Band minimum with Rashba spin–orbit coupling, in a rectangular lattice with plane group pm

A spin-½ particle in the infinite plane has H = p² + 0.6 p₁σy − 0.6 p₂σx + V, where p₁ and p₂ are the components of −i∇ along ∇x and across it (on the side of ∇y), and

V = 0.3 C₁ − 0.2 C₂ + 0.2 C₃
C₁ = cos y
C₂ = cos x
C₃ = cos x sin y

The coordinates are the phases bᵢ·r of the cell's reciprocal basis, so ∇² = ∂x² + 0.5∂y², with energies in units of ħ²b₁²/2m. Reciprocal vectors G = (h, j) have integer entries, and |G|² = h² + 0.5j². Bound its least energy E₁ over all Bloch vectors.

Bounds are rounded outwards (lower ones down, upper ones up), and squared distances are rounded up. Percentages come from the printed numbers.

Term by term V ≥ −(0.3×1 + 0.2×1 + 0.2×1) = −0.7, and subdividing the cell proves V ≥ v = −0.561. First bound E₀, the least energy of p² + V, whose eigenfunction is positive and so fully symmetric.

function | t = p² | mean square
f₁ = 1 | 0 | 1
f₂ = cos y | 0.5 | 1/2
f₃ = cos x | 1 | 1/2
f₄ = cos x cos y | 1.5 | 1/4
f₅ = cos x sin y | 1.5 | 1/4
f₆ = cos 2y | 2 | 1/2
f₇ = cos x sin 2y | 3 | 1/4

C₁f₁ = f₂
C₂f₁ = f₃
C₃f₁ = f₅
Vf₁ = 0.3 f₂ − 0.2 f₃ + 0.2 f₅
C₁f₂ = (1/2) f₁ + (1/2) f₆
C₂f₂ = f₄
C₃f₂ = (1/2) f₇
Vf₂ = 0.15 f₁ − 0.2 f₄ + 0.15 f₆ + 0.1 f₇

Orthogonal to f₁ and f₂, p² + V ≥ t + v ≥ 0.5 − 0.561 = −0.061. So E = −0.122 is a lower bound if the Schur complement of p² + V − E on f₁ and f₂ is nonnegative. Each other function lowers that by at most the product of its couplings over t + v − E, which leaves [[a, b], [b, c]], with
a = 0.122 − 0.02/0.561 − 0.01/1.061 ≥ 0.0769
c = 0.311 − 0.01/1.061 − 0.01125/1.561 − 0.0025/2.561 ≥ 0.2933
b = 0.15
As a > 0 and ac ≥ b², E₀ ≥ −0.122. From above, f₁ + u f₂ has energy (0.3 u + 0.25 u²)/(1 + 0.5 u²), and u = −0.52 gives E₀ ≤ −0.077. More functions give −0.1053 ≤ E₀ ≤ −0.1052.

Without V the least energy is min [p² − 0.6 |p|] = −0.09, so E₁ ≥ −0.651. Multiplying the minimizing spinor plane wave by that eigenfunction gives E₁ ≤ E₀ − 0.09 ≤ −0.195. Completing squares, H = (p₁ + 0.3σy)² + (p₂ − 0.3σx)² − 0.18 + V. A gauge field, even a matrix one, can't bring the kinetic energy below that of the spinor's modulus, so this diamagnetic inequality gives E₁ ≥ E₀ − 0.18 ≥ −0.286. Or give a share s of p² to the spin terms and the rest to V, and add the two parts' least energies. These rows include the best of s = 0.1, 0.2, …, 0.9:

s | spin part ≥ | lattice part ≥ | E₁ ≥
0.4 | −0.225 | −0.156 | −0.381
0.6 | −0.150 | −0.202 | −0.352
0.8 | −0.113 | −0.284 | −0.397

V's symmetries, with the spin turned to match, and time reversal leave 1/4 of the zone, a quadrilateral with corners Γ = (0, 0), Y = (0, 1/2), X = (1/2, 0) and S = (1/2, 1/2). Keep 86 spinor waves, and use H ≥ p² − 0.6 |p| − 0.561 on the rest, with |p| ≥ |G| − max |k|, in a Schur complement at energy 0.4, to get a lower matrix. Cut the domain into cells, and let μ be the lower matrix's least eigenvalue at k, which is at most the lowest band there. For any point c, μ − |k − c|² is concave in k, so its least value at the corners bounds the whole cell. With rounded entries, eight triangles give E₁ ≥ −0.246:

corners | μ there | c | squared distance to c | least difference
Γ, (0, 1/4), (1/4, 1/4) | −0.173, −0.197, −0.234 | (0.2, 0.22) | 0.065, 0.041, 0.003 | −0.238
Γ, (1/4, 0), (1/4, 1/4) | −0.173, −0.229, −0.234 | (0.24, 0.15) | 0.069, 0.012, 0.006 | −0.242
(0, 1/4), Y, (1/4, 1/4) | −0.197, −0.202, −0.234 | (0.17, 0.33) | 0.033, 0.044, 0.010 | −0.246
(1/8, 3/8), Y, (1/4, 1/2) | −0.227, −0.202, −0.238 | (0.2, 0.5) | 0.014, 0.040, 0.003 | −0.242
(1/4, 0), X, (1/4, 1/4) | −0.229, −0.187, −0.234 | (0.29, 0.14) | 0.012, 0.054, 0.008 | −0.242
(1/4, 1/4), (1/8, 3/8), (1/4, 1/2) | −0.234, −0.227, −0.238 | (0.25, 0.39) | 0.010, 0.016, 0.007 | −0.245
(1/4, 1/4), (1/4, 1/2), S | −0.234, −0.238, −0.188 | (0.28, 0.39) | 0.011, 0.007, 0.055 | −0.245
(1/4, 1/4), X, S | −0.234, −0.187, −0.188 | (0.34, 0.25) | 0.009, 0.057, 0.057 | −0.245

Ritz's value at about (0.236, 0.500), found by the bisection below, gives E₁ ≤ −0.237426. The slack is the distance to the best upper bound, as a share of E₀ − E₁ ≈ 0.132. Now bisect the worst cell repeatedly, each half keeping its parent's bound if that is better. Here the corner values and distances aren't rounded.

method | E₁ ≥ | slack | time
diamagnetic | −0.286 | 37% | –
sharing, s = 0.6 | −0.352 | 87% | –
two triangles | −0.276 | 29% | 14 ms
eight triangles | −0.2439 | 4.9% | 78 ms
30 triangles | −0.23771 | 0.22% | 0.3 s
120 triangles | −0.237428 | 0.0015% | 1.3 s

So −0.237428 ≤ E₁ ≤ −0.237426. At Γ the band is at least −0.173, so the minimum isn't there. The spin terms gain between 1.46 and 1.47 times what they do without V. At other couplings:

spin–orbit terms times | E₀ − E₁ | without V | a near-best k
0.5 | [0.032, 0.033] | 0.023 | (0.14, 0)
1 | [0.132, 0.133] | 0.090 | (0.24, 0.50)
1.5 | [0.280, 0.281] | 0.203 | (0.37, 0.50)